Whole electrons as constraints: the disulfane radical cation (HSSH⁺) as the S1–S2 bond stretches, (9e, 8o)

The model geometry is planar C2h, with these bond lengths in Å: S1–S2 2.01; S1–H1, S2–H2 1.36. Angle: H1–S1–S2 94°. Dihedral: H1–S1–S2–H2 180°. From there S1–S2 is set to r = 2.01, 4, 5 and 6.4 Å, the pieces moving rigidly. At each point H is the Coulomb Hamiltonian of 9 electrons in the 8 active orbitals of a ²Bu CASSCF/def2-SVP solution, with 12 inner orbitals (5 ag, 1 bg, 1 au, 5 bu) kept full. The orbitals are instead those of ²Bg at 2.01 Å. This finite model is defined by its integrals in double precision, and its lower bounds say nothing about the continuum.

The active orbitals are rotated to diagonalize their Löwdin population on one side of the bond, A (S1 and H1), assigned to A if that exceeds ½, and made natural within each side. At 6.4 Å, A has orbitals 1, 2, 3 and 4 of these (C2h labels; each is a mixture of the two symmetries shown):
1 (ag/bu): σ(S1–H1); S1 3p 56%, H1 1s 40%
2 (ag/bu): S1 3p
3 (bg/au): S1 3pπ
4 (ag/bu): σ*(S1–H1); H1 1s 55%, S1 3p 35%
5 (ag/bu): σ(S2–H2); S2 3p 56%, H2 1s 40%
6 (ag/bu): S2 3p
7 (bg/au): S2 3pπ
8 (ag/bu): σ*(S2–H2); H2 1s 55%, S2 3p 35%

E(r) is H's lowest doublet eigenvalue, in millihartree (mEh) from −795.718 hartree, and the stretching energy is E(6.4 Å) − E(2.01 Å). Do the density-matrix lower bounds share out fractions of an electron, and what does it buy to forbid that?

Energy bounds are rounded outwards (lower ones down, upper ones up). The gaps and percentages that follow come from the printed numbers.

⟨H⟩ is linear in the one- and two-electron density matrices (the moments), so its minimum under conditions that every state obeys is a lower bound, here certified in interval arithmetic. The minimizing moments are called the optimum. With annihilators a, occupations n = a†a and their total N, ⟨B†B⟩ ≥ 0 for any linear combination B of monomials aa (D), a†a† (Q) or a†a (G). For aaa (T1) or a†aa (T2), the three-electron terms cancel in ⟨B†B + BB†⟩ ≥ 0. T2′ is ⟨B†B + CC†⟩ ≥ 0, where C is of type a†aa and B adds single annihilators to it. The moments are averaged over the doublet (Ψ's below, too), and obey the sum rules ⟨S²⟩ = 3/4 and ⟨X(N − 9)⟩ = 0 for X = 1 or a†a.

A count K, meaning a sum of occupations with integer coefficients, has integer eigenvalues, so ⟨(K − j)(K − j − 1)⟩ ≥ 0 for every whole j. This cut is linear in the moments. It says that if ⟨K⟩ has the fractional part f, then K's variance is at least f(1 − f), where G only asks for 0.

Full CI gives a numerically exact trial state Ψ, and a stretching energy of 121.398 mEh. Each lower bound below is followed by its gap to the trial energy, as a share of that. N_A counts the active electrons on A, and is listed by its mean and variance (rounded and uncertified). A ! marks a variance that no state could have.
r | E ≤ | N_A in Ψ | E ≥ by DQG | its N_A | E ≥ by DQG+T1+T2′ | its N_A
2.01 Å | 0.116 | 4.500, 0.488 | −9.63 (8.0%) | 4.500, 0.461 | −0.374 (0.40%) | 4.500, 0.481
4 Å | 107.929 | 4.500, 0.250 | 51.9 (46%) | 4.500, 0.014 ! | 57.0 (42%) | 4.500, 0.006 !
5 Å | 118.452 | 4.500, 0.250 | 48.9 (57%) | 4.500, 0.002 ! | 52.4 (54%) | 4.500, 0.000 !
6.4 Å | 121.514 | 4.500, 0.250 | 44.3 (64%) | 4.500, 0.001 ! | 47.5 (61%) | 4.500, 0.000 !
So at 6.4 Å, DQG and DQG+T1+T2′ share the charge between the sides as no state or mixture of states could.

At 6.4 Å, Ψ has the leading weights |22102110⟩ 0.484, |21102210⟩ 0.483, |02122110⟩ 0.0058, |21100212⟩ 0.0058 (digits are occupations), and the mean occupations 1.97, 1.50, 1.00, 0.03, 1.97, 1.50, 1.00, 0.03. The DQG optimum has 1.97, 1.28, 1.22, 0.03, 1.97, 1.28, 1.22, 0.03. Another doublet lies within 1 mEh of Ψ, so a difference in occupations need not be an error. A search over coefficients 0 and ±1 now adds, at first one at a time, cuts that are violated by over 0.001 (n with no arrow counts both spins). Each line describes the optimum under the cuts above it, only the first few are shown, and a sum marked ≈ was taken before rounding. From DQG, each line's cut is the best of up to six tried, except an opening one for N_A.

From DQG, where E ≥ 44.3:
K = N_A = n₁ + n₂ + n₃ + n₄ has the mean 1.971 + 1.278 + 1.222 + 0.029 ≈ 4.500 and, from its terms' variances and covariances, the variance 0.055 + 0.202 + 0.173 + 0.058 + 2(0.005 − 0.003 − 0.056 − 0.187 − 0.010 + 0.007) ≈ 0.001, below 0.500×0.500 = 0.250 (in Ψ, 4.500 and 0.250). Imposing ⟨(K − 4)(K − 5)⟩ ≥ 0 gives E ≥ 113.65, with 90% of the gap closed.
K = n₁↑ + n₂↓ + n₃ + n₄↑ + n₅↓ + n₆↑ + n₈↓ − n₁↓ − n₄↓ − n₅↑ − n₈↑ has the mean 2.500 and the variance 0.237, below 0.500×0.500 = 0.250 (in Ψ, 2.500 and 0.266). Imposing ⟨(K − 2)(K − 3)⟩ ≥ 0 gains next to nothing.

From DQG+T1+T2′, where E ≥ 47.5:
K = N_A = n₁ + n₂ + n₃ + n₄ has the mean 4.500 and the variance 0.000, below 0.500×0.500 = 0.250 (in Ψ, 4.500 and 0.250). Imposing ⟨(K − 4)(K − 5)⟩ ≥ 0 gives E ≥ 121.380, with 99.8% of the gap closed.

At 4 Å, the orbitals are 1 [σ(S1–H1), ag/bu], 2 [S1 3p, ag/bu], 3 [S1 3pπ, bg/au], 4 [σ*(S1–H1), ag/bu], 5 [σ(S2–H2), ag/bu], 6 [S2 3p, ag/bu], 7 [S2 3pπ, bg/au] and 8 [σ*(S2–H2), ag/bu], with the first 4 on A. Ψ has the leading weights |21102210⟩ 0.484, |22102110⟩ 0.484, |02122110⟩ 0.0058, |21100212⟩ 0.0058, and the mean occupations 1.97, 1.50, 1.00, 0.03, 1.97, 1.50, 1.00, 0.03. The DQG optimum has 1.97, 1.29, 1.21, 0.03, 1.97, 1.29, 1.21, 0.03.

From DQG, where E ≥ 51.9:
K = N_A = n₁ + n₂ + n₃ + n₄ has the mean 1.971 + 1.291 + 1.209 + 0.029 ≈ 4.500 and, from its terms' variances and covariances, the variance 0.057 + 0.207 + 0.166 + 0.058 + 2(−0.001 + 0.002 − 0.058 − 0.179 − 0.002 + 0.001) ≈ 0.014, below 0.500×0.500 = 0.250 (in Ψ, 4.500 and 0.250). Imposing ⟨(K − 4)(K − 5)⟩ ≥ 0 gives E ≥ 99.33, with 85% of the gap closed.
K = n₃ + n₇ has the mean 2.081 and the variance 0.006, below 0.081×0.919 = 0.074 (in Ψ, 2.000 and 0.000). Imposing ⟨(K − 2)(K − 3)⟩ ≥ 0 gains next to nothing.

From DQG+T1+T2′, where E ≥ 57.0:
K = N_A = n₁ + n₂ + n₃ + n₄ has the mean 4.500 and the variance 0.006, below 0.500×0.500 = 0.250 (in Ψ, 4.500 and 0.250). Imposing ⟨(K − 4)(K − 5)⟩ ≥ 0 gives E ≥ 107.663, with 99.5% of the gap closed.

The lower bounds after up to 89 such cuts each (at most 12 a round), with the share of each gap that the cut for N_A alone closes, and that all of them close (– if the search found none violated by over 0.001 at the start, or there was no gap):
r | DQG and cuts | N_A alone | all cuts | DQG+T1+T2′ and cuts | N_A alone | all cuts
2.01 Å | −9.51 (7.9%) | – | 1.2% | −0.374 (0.40%) | – | –
4 Å | 99.79 (6.7%) | 85% (E ≥ 99.33) | 85% | 107.663 (0.22%) | 99.5% (E ≥ 107.663) | 99.5%
5 Å | 110.70 (6.4%) | 88% (E ≥ 110.45) | 89% | 118.314 (0.11%) | 99.8% (E ≥ 118.314) | 99.8%
6.4 Å | 113.92 (6.3%) | 90% (E ≥ 113.65) | 90% | 121.380 (0.11%) | 99.8% (E ≥ 121.380) | 99.8%

At 6.4 Å, DQG with cuts (26 s, the whole search included) is tighter than DQG+T1+T2′ without (7.0 s). In this orbital space the stretching energy is at least 44.3 − 0.116 = 44.184 mEh by DQG, and at least 121.380 − 0.116 = 121.264 by DQG+T1+T2′ and cuts.